Lowest energy at 5/2 flux quanta per cell in a hexagonal lattice with plane group p6mm

A spinless charge in the infinite plane has H = (−i∇ − A)² + V, with

V = −0.2 C₁ + 0.2 C₂
C₁ = cos x + cos y + cos(x − y)
C₂ = cos 2x + cos 2y + cos(2x − 2y)

The coordinates are the phases bᵢ·r of the cell's reciprocal basis, so ∇² = ∂x² + ∂x∂y + ∂y², with energies in units of ħ²b₁²/2m. Reciprocal vectors G = (h, j) have integer entries, and |G|² = h² + hj + j². Lengths are in units of 1/b₁. The field B = curl A is uniform, and B times the cell's area is 2π × 5/2. Bound the bottom E₀ of the spectrum.

Bounds are rounded outwards (lower ones down, upper ones up) unless marked ≈, and the factors exp(−X/2) and √(1 − exp(−X)) below are rounded up. Percentages come from the printed numbers.

The cell's area is 4π²/√0.75, so B ≈ 0.344581, and without V the Landau levels are (2n + 1)B. Term by term V ≥ −(0.2×3 + 0.2×3) = −1.2, and subdividing the cell proves V ≥ v = −0.485. Hence E₀ ≥ B + v ≥ −0.141. By the diamagnetic inequality, E₀ is also at least its value with no field, which plane waves put above −0.074. To mix the two, let K = (−i∇ − A)² ≥ B and write H = 0.7K + (0.3K + V). The bracket is at least the bottom of −0.3∇² + V, which plane waves put above −0.185. So E₀ ≥ 0.7B − 0.185 ≥ 0.056, better than either.

Let P project on the lowest Landau level. It turns a wave exp(iG·r) into exp(−X/2) times a unitary, with X = |G|²/2B. These are the waves of V and V²:

wave | G² | sum of coefficients' sizes ≤ | X | exp(−X/2) ≤
C₁ | 1 | 3 | 1.451 | 0.485
C₂ | 4 | 3 | 5.804 | 0.055
C₃ = cos(2x − y) + cos(x − 2y) + cos(x + y) | 3 | 3 | 4.35 | 0.114
C₄ = cos(3x − 2y) + cos(3x − y) + cos(2x − 3y) + cos(2x + y) + cos(x − 3y) + cos(x + 2y) | 7 | 6 | 10.2 | 0.007
C₅ = cos 3x + cos 3y + cos(3x − 3y) | 9 | 3 | 13.1 | 0.002
C₆ = cos(4x − 2y) + cos(2x − 4y) + cos(2x + 2y) | 12 | 3 | 17.4 | 0.001
C₇ = cos 4x + cos 4y + cos(4x − 4y) | 16 | 3 | 23.2 | 0.001

So ‖PVP‖ ≤ 0.6×0.485 + 0.6×0.055 = 0.324. Each wave leaks out of the level with amplitude √(1 − exp(−X)), so the squared coupling to higher levels is at most (0.6×0.876 + 0.6×0.999)² ≤ 1.266. It's also at most ‖PV²P‖, and
V² = 0.12 + 0.06 C₂ − 0.04 C₃ − 0.04 C₄ − 0.04 C₅ + 0.04 C₆ + 0.02 C₇
makes that at most 0.12 + 0.18×0.055 + 0.12×0.114 + 0.24×0.007 + 0.12×0.002 + 0.12×0.001 + 0.06×0.001 ≤ 0.146. The two blocks of H are at least B − 0.324 ≥ 0.0205 and 3B + v ≥ 0.5487. The 2×2 matrix with that diagonal and squared coupling 0.146 gives E₀ ≥ −0.180, which is no improvement. From above, the level's Gaussian state damps each wave by exp(−X). Centred at (0, 0)π, where C₁ ≈ 3.00 and C₂ ≈ 3.00, it gives E₀ ≤ 0.206.

The unitaries for (1, 0) and (0, 1) commute up to exp(±2πi × 2/5), so they reduce to 5×5 clock and shift matrices, times phases exp(iθ₁) and exp(iθ₂). Now let P keep N levels. At each θ, Ritz's method gives an upper bound. Any E < (2N + 1)B + v is a lower one if no eigenvalue falls below it on subtracting [PV²P − (PVP)²]/[(2N + 1)B + v − E] (Schur). The best state's energy is stationary in θ, so a grid of half-spacing δ misses it by at most ½Σ|V(G)|(|h| + |j|)²δ² ≈ 3.00δ², an allowance that the lower bounds include.

N | (2N + 1)B + v | E₀ ≥ | E₀ ≤ | width/(B − E₀) | allowance for θ | time
1 | 0.55 | 0.001 | 0.206 | 104% | 0.0037 | 0.3 s
2 | 1.24 | 0.113 | 0.155 | 21% | 0.00041 | 3.4 s
4 | 2.62 | 0.139 | 0.155 | 8.1% | 0.00041 | 4.5 s
8 | 5.37 | 0.1465 | 0.1490 | 1.3% | 0.00041 | 9.1 s
20 | 13.64 | 0.14711 | 0.14753 | 0.21% | 0.00041 | 31 s

So 0.14711 ≤ E₀ ≤ 0.14753, and the lattice lowers the energy by between 0.19705 and 0.19748. The lowest level's upper bound alone finds 70% of the proved 0.19705. At other fields:

flux quanta | B | E₀ | B − E₀
0 | 0 | [−0.074, −0.073] | [0.073, 0.074]
2 | 0.2757 | [0.094, 0.095] | [0.180, 0.182]
5/2 | 0.344581 | [0.14711, 0.14753] | [0.19705, 0.19748]
6 | 0.82699 | [0.542, 0.544] | [0.282, 0.285]